The transverse-field Ising model on a polyhedron of 8 triangles and 3 quadrilaterals, at Γ = 1.5

With Pauli matrices on 9 sites, H = C − Γ Σ Xᵢ and C = Σ J ZᵢZⱼ over 18 bonds:
J = 1 on the path 1–2–…–9, 1–7, 1–8, 2–4, 2–7, 3–8, 4–6, 4–8, 5–8, 6–9, 7–9
Bound the lowest energy E₀.

Bounds are rounded outwards (lower ones down, upper ones up), and the values g(b) are rounded down before they are summed. Errors come from the printed bounds.

C is least, −10, in 2 configurations, such as {2,6,8} down, which frustrates 1–7, 3–4, 4–5, 7–9. So −10 − 9×1.5 = −23.5 ≤ E₀ ≤ −13.5, the energy with every X = 1. Give each site half of its bonds' energy, of size at most ½Σ|J|. Xᵢ anticommutes with that, so E₀ ≥ −4×√(1.5² + 1.5²) − 2×√(1.5² + 2²) − 2×√(1.5² + 2.5²) − √(1.5² + 3²) ≥ −22.671. That ignores frustration. Sharing out only 0.5C, and bounding the rest by C's minimum, E₀ ≥ −0.5×10 − 4×√(1.5² + 0.75²) − 2×√(1.5² + 1²) − 2×√(1.5² + 1.25²) − √(1.5² + 1.5²) ≥ −21.341.

No off-diagonal element is positive, so E₀ ≥ min Hψ/ψ over configurations, for any ψ > 0 (Barta). Take ψ = r^(C/2) with r = 0.786. If flipping site i raises C by 2bᵢ, then Hψ/ψ = Σ g(bᵢ) with g(b) = −b/2 − 1.5×0.786ᵇ, which is at least −3.354 at b = 6, −2.95 at 5, −2.573 at 4, −2.229 at 3, −1.927 at 2, −1.679 at 1, −1.5 at 0, −1.409 at −1, −1.428 at −2, −1.59 at −3, −1.931 at −4, −2.501 at −5, −3.362 at −6. The worst configuration at each value of C:
C | configurations | down spins of the worst | Hψ/ψ
−10 | 2 | {2,6,8} | g(6) + 2g(4) + 6g(1) ≥ −18.574
−8 | 12 | {1,3,4,5,7} | 2g(4) + g(3) + g(2) + 4g(1) + g(−1) ≥ −17.427
−6 | 40 | {2,4,6,7,8} | 4g(3) + g(2) + 2g(0) + 2g(−1) ≥ −16.661
−4 | 72 | {3,5,7} | g(5) + 2g(3) + 3g(0) + 3g(−1) ≥ −16.135
−2 | 92 | {2,8} | g(6) + g(4) + 2g(1) + 4g(−1) + g(−4) ≥ −16.852
0 | 104 | {1,3,5} | 3g(3) + 2g(0) + g(−1) + g(−2) + 2g(−3) ≥ −15.704
2 | 82 | {2,6} | 2g(4) + 6g(−1) + g(−6) ≥ −16.962
4 | 48 | {2,5} | g(4) + g(3) + 3g(−1) + g(−2) + 2g(−3) + g(−4) ≥ −15.568
6 | 34 | {8} | g(6) + 4g(−1) + 2g(−3) + 2g(−4) ≥ −16.032
8 | 12 | {4} | g(5) + 2g(−1) + 2g(−2) + 2g(−3) + g(−4) + g(−5) ≥ −16.236
10 | 4 | {2} | g(4) + 2g(−1) + 4g(−3) + g(−4) + g(−6) ≥ −17.044
12 | 8 | {1} | g(3) + g(−2) + 4g(−3) + 2g(−4) + g(−5) ≥ −16.38
18 | 2 | {} | 4g(−3) + 2g(−4) + 2g(−5) + g(−6) ≥ −18.586
So Barta's bound is E₀ ≥ −18.586.

The eigenvector certifies −16.06424 ≤ E₀ ≤ −16.06423. It has mean X ≈ 0.81, and weight ≈ 0.12 on the 2 minima of C. Optimized Barta and Rayleigh bounds, with sizes counted after symmetry, and errors from that upper end relative to the 2.56423 that it gains below −13.5:
  log ψ ∝ C (1 parameter): −18.574 (97.9%) and −15.860 (8.0%)
  a weight per bond (5 parameters): −17.412 (53%) and −15.949 (4.5%)
  + ZᵢZⱼ at distance 2 (13 parameters): −16.394 (13%) and −16.0547 (0.37%)
  + any function of each bᵢ (23 parameters): −16.165 (3.9%) and −16.0610 (0.13%)
Minimizing ⟨H⟩ subject only to ⟨O†O⟩ ≥ 0 needs no enumeration. It gives −16.436 (14%; 43 moments) with O spanned by 1 and single Paulis, −16.436 (14%; 99 moments) with bond ZZ too and −16.083 (0.73%; 641 moments, 0.7 s) with all bond strings.

The two simple lower bounds at other fields, each retuned, with wC shared out among the sites and the rest bounded by C's minimum:
Γ | w | anticommutation ≥ | r | Barta ≥ | E₀ ≤
0.25 | 0.1 | −11.91 | 0.56 | −10.90 | −10.20
1 | 0.3 | −17.57 | 0.733 | −15.14 | −12.86
3 | 0.95 | −32.68 | 0.8673 | −30.29 | −28.31
10 | 1 | −91.90 | 0.9532 | −91.21 | −90.42